The transverse-field Ising model on a 16-site fragment of the triangular lattice, at Γ = 3

With Pauli matrices on 16 sites, H = C − Γ Σ Xᵢ and C = Σ J ZᵢZⱼ over 25 bonds:
J = 2 on 1–4, 2–6, 3–4, 6–7, 8–9, 10–11, 11–12, 11–15, 12–13, 13–14, 13–16
J = 1 on 4–5, 4–8, 5–6, 6–9
J = −1 on 1–3, 2–7, 5–8, 5–9, 8–11, 8–12, 9–12, 9–13, 10–15, 14–16
Bound the lowest energy E₀.

Bounds are rounded outwards (lower ones down, upper ones up), and the values g(b) are rounded down before they are summed. Errors come from the printed bounds.

C is least, −28, in 20 configurations, such as {1,2,3,5,7,8,9,11,13} down, which frustrates 8–9, 8–12, 9–12. So −28 − 16×3 = −76 ≤ E₀ ≤ −48, the energy with every X = 1. Give each site half of its bonds' energy, of size at most ½Σ|J|. Xᵢ anticommutes with that, so E₀ ≥ −8×√(3² + 1.5²) − √(3² + 2²) − 5×√(3² + 3²) − 2×√(3² + 3.5²) ≥ −60.872.

No off-diagonal element is positive, so E₀ ≥ min Hψ/ψ over configurations, for any ψ > 0 (Barta). Take ψ = r^(C/2) with r = 0.865. If flipping site i raises C by 2bᵢ, then Hψ/ψ = Σ g(bᵢ) with g(b) = −b/2 − 3×0.865ᵇ, which is at least −4.588 at b = 7, −4.257 at 6, −3.953 at 5, −3.68 at 4, −3.442 at 3, −3.245 at 2, −3.095 at 1, −3 at 0, −2.969 at −1, −3.01 at −2, −3.136 at −3, −3.359 at −4, −3.695 at −5, −4.162 at −6, −4.78 at −7. The worst configuration at 8 of the 27 values of C:
C | configurations | down spins of the worst | Hψ/ψ
−28 | 20 | {1,2,3,5,7,8,9,11,13} | 2g(7) + 2g(6) + g(4) + 8g(3) + g(2) + 2g(0) ≥ −58.151
−26 | 20 | {4,6,9,10,13,15} | g(7) + 2g(6) + g(4) + 9g(3) + g(2) + 2g(0) ≥ −57.005
−24 | 26 | {1,3,5,6,8,9,11,13} | 2g(7) + g(6) + 8g(3) + 3g(2) + g(0) + g(−2) ≥ −56.714
−10 | 2840 | {1,3,5,6,8,9,11} | g(7) + g(6) + 6g(3) + 2g(2) + g(0) + 2g(−1) + g(−2) + g(−4) + g(−7) ≥ −56.074
−2 | 6552 | {1,2,3,5,7,8,9,10} | 2g(6) + g(4) + 4g(3) + g(1) + 2g(−1) + 2g(−2) + 2g(−3) + g(−6) + g(−7) ≥ −56.229
0 | 6808 | {1,2,3,5,7,8,9} | 2g(6) + g(4) + 4g(3) + 4g(−1) + 2g(−2) + g(−6) + 2g(−7) ≥ −57.58
8 | 4038 | {4,6,8,9} | 2g(4) + 4g(3) + g(0) + 4g(−1) + 3g(−6) + 2g(−7) ≥ −58.05
24 | 10 | {1,2,3,4,6,7,8,9} | g(0) + 8g(−1) + 2g(−4) + 3g(−6) + 2g(−7) ≥ −55.516
The other 19 values of C give at least −57.172, so Barta's bound is E₀ ≥ −58.151.

The eigenvector certifies −53.42007 ≤ E₀ ≤ −53.42006. It has mean X ≈ 0.87, and weight ≈ 0.027 on the 20 minima of C. Optimized Barta and Rayleigh bounds, with sizes counted after symmetry, and errors from that upper end relative to the 5.42006 that it gains below −48:
  log ψ ∝ C (1 parameter): −58.116 (87%) and −53.288 (2.4%)
  a weight per bond (11 parameters, 0.2 s): −55.139 (32%) and −53.320 (1.8%)
  + ZᵢZⱼ at distance 2 (23 parameters, 0.8 s): −54.143 (13%) and −53.408 (0.22%)
  + all ZᵢZⱼ (38 parameters, 1 s): −54.008 (11%) and −53.4160 (0.075%)
  + any function of each bᵢ (53 parameters, 6 s): −53.592 (3.2%) and −53.4193 (0.014%)
Minimizing ⟨H⟩ subject only to ⟨O†O⟩ ≥ 0 needs no enumeration. It gives −53.819 (7.4%; 121 moments) with O spanned by 1 and single Paulis, −53.819 (7.4%; 313 moments, 0.1 s) with bond ZZ too and −53.431 (0.20%; 2157 moments, 6 s) with all bond strings.

The two simple lower bounds at other fields, each retuned, with wC shared out among the sites and the rest bounded by C's minimum:
Γ | w | anticommutation ≥ | r | Barta ≥ | E₀ ≤
0.25 | 0.15 | −30.62 | 0.6 | −29.10 | −28.48
1 | 0.55 | −38.45 | 0.7422 | −34.71 | −31.61
10 | 1 | −164.49 | 0.9521 | −163.45 | −161.49